Rydberg blockade on a 13-site fragment of the face-centred cubic lattice, at detuning Δ = 3

Among 13 atoms, the blockaded pairs are 1–3, 1–4, 2–5, 2–6, 3–7, 4–8, 5–7, 6–8, 7–9, 7–11, 7–12, 8–10, 8–11, 8–13, 9–11, 10–11, 11–12, 11–13. No such pair may be doubly excited. In units of half the Rabi frequency, H = −Σ σˣᵢ − Δk on the allowed configurations, where k counts excited atoms and Δ = 3. Bound the lowest energy E₀.

Bounds, including those on Hψ/ψ, ⟨k⟩ and the cliques' levels, are rounded outwards (lower ones down, upper ones up). Widths come from the printed bounds.

Keeping the blockade only inside the cliques {1,4}, {2,6}, {3}, {5}, {7,12}, {8,10,11}, {9}, {13} enlarges the space, which can only lower the energy. Each clique is then a superatom whose drive grows as √size, with lowest level −(3 + √(9 + 4×3))/2 > −3.792, −(3 + √(9 + 4×2))/2 > −3.562 and −(3 + √(9 + 4×1))/2 > −3.303, so E₀ ≥ −3.792 − 3×3.562 − 4×3.303 = −27.69.

Off-diagonal elements are ≤ 0, so E₀ ≥ min Hψ/ψ for any ψ > 0 (Barta). The N(k) configurations with k excitations leave at most F(k) atoms free to be excited. Take ψ = 2.1ᵏ. Then Hψ/ψ (last column) is lowest for an excited set that leaves the most free:
k | N | such a set | its free atoms | F | −k/2.1 − 3k − 2.1F ≥
0 | 1 | {} | {1…13} | 13 | −27.3
1 | 13 | {1} | {2,5…13} | 10 | −24.48
2 | 60 | {9,12} | {1…6,8,10,13} | 9 | −25.86
3 | 129 | {3,9,12} | {2,4,5,6,8,10,13} | 7 | −25.13
4 | 147 | {9,10,12,13} | {1…6} | 6 | −26.51
5 | 99 | {3,4,9,10,12} | {2,5,6,13} | 4 | −25.79
6 | 41 | {3,4,9,10,12,13} | {2,5,6} | 3 | −27.16
7 | 10 | {3,4,5,6,9,10,12} | {13} | 1 | −26.44
8 | 1 | {3,4,5,6,9,10,12,13} | {} | 0 | −27.81
So this ψ gives E₀ ≥ −27.81. From above, ψ = 3.9ᵏ weights the rows by N×15.21ᵏ, mostly k = 5 (1.5%), k = 6 (9.5%), k = 7 (35.2%) and k = 8 (53.6%). The unrounded weights give ⟨k⟩ ≥ 7.406, so E₀ ≤ −(3 + 2/3.9)⟨k⟩ ≤ −26.01.

Now let ψ be any function of k. Barta gives E₀ ≥ −26.96 if every ratio r(k) = ψ(k+1)/ψ(k) has F(k)r(k) ≤ 26.96 − 3k − k/r(k−1). Rounding each down:
  r(0) = 26.96/13 → 2.073
  r(1) = (26.96 − 3 − 1/2.073)/10 → 2.347
  r(2) = (26.96 − 6 − 2/2.347)/9 → 2.234
  r(3) = (26.96 − 9 − 3/2.234)/7 → 2.373
  r(4) = (26.96 − 12 − 4/2.373)/6 → 2.212
  r(5) = (26.96 − 15 − 5/2.212)/4 → 2.424
  r(6) = (26.96 − 18 − 6/2.424)/3 → 2.161
  r(7) = (26.96 − 21 − 7/2.161)/1 → 2.72
and finally 26.96 − 24 − 8/2.72 ≈ 0.019 ≥ 0. This is a tridiagonal eigenproblem with squared off-diagonals (k+1)F(k) = 13, 20, 27, 28, 30, 24, 21, 8. Rayleigh's upper bound replaces F(k) by its mean (k+1)N(k+1)/N(k), giving 13, 2²×60/13 ≈ 18.5, 3²×129/60 ≈ 19.4, 4²×147/129 ≈ 18.2, 5²×99/147 ≈ 16.8, 6²×41/99 ≈ 14.9, 7²×10/41 ≈ 12.0, 8²×1/10 ≈ 6.40.

Or each excited atom brings its own factor:
atoms | neighbours | factor | true occupation ≈
1, 2 | 1: {3,4} | 0.28 | 0.001
3, 4, 5, 6 | 3: {1,7} | 3.17 | 0.91
9, 10, 12, 13 | 9: {7,11} | 3.16 | 0.92
7, 8 | 7: {3,5,9,11,12} | 0.27 | <0.0001
11 | 11: {7,8,9,10,12,13} | 0.097 | <0.0001
Of the 501 configurations, none is worse than the first of these three:
  {3,4,5,6,11} excited, none free: −15 − 4/3.17 − 1/0.097 ≥ −26.572
  {3,4,11} excited, {2,5,6} free: −9 − 2/3.17 − 1/0.097 − 0.28 − 2×3.17 ≥ −26.561
  {1,2,7,8} excited, none free: −12 − 2/0.28 − 2/0.27 ≥ −26.551
So E₀ ≥ −26.572, against −27.81 with one factor.

Barta's and Rayleigh's bounds, each optimized separately, with parameters counted after symmetry and widths relative to the 2.4263 that driving provably gains below −24:
  ψ(k), from the two tridiagonal eigenvalues (8 parameters): [−26.9525, −26.0169], 39%
  a factor per excited atom (5 parameters): [−26.5269, −26.4261], 4.2%
  × a function of k (12 parameters): [−26.4654, −26.4261], 1.6%
  × a factor per free atom (16 parameters): [−26.42648, −26.42630], 0.0074%
  × second-neighbour pair factors (23 parameters): [−26.42647, −26.42630], 0.0070%
  eigenvector (all 501 configurations): [−26.42631, −26.42630]

Eigenvectors also give E₀ ≥ −24.6072 at Δ = 2.75 and −28.2674 at 3.25. By concavity in Δ, the ground state's ⟨k⟩ lies between 4(26.4263 − 24.6072) = 7.2764 and 4(28.2674 − 26.4263) = 7.3644. So a measurement finds the one maximum independent set with probability ≥ ⟨k⟩ − 7 ≥ 0.2764 (numerically 0.49).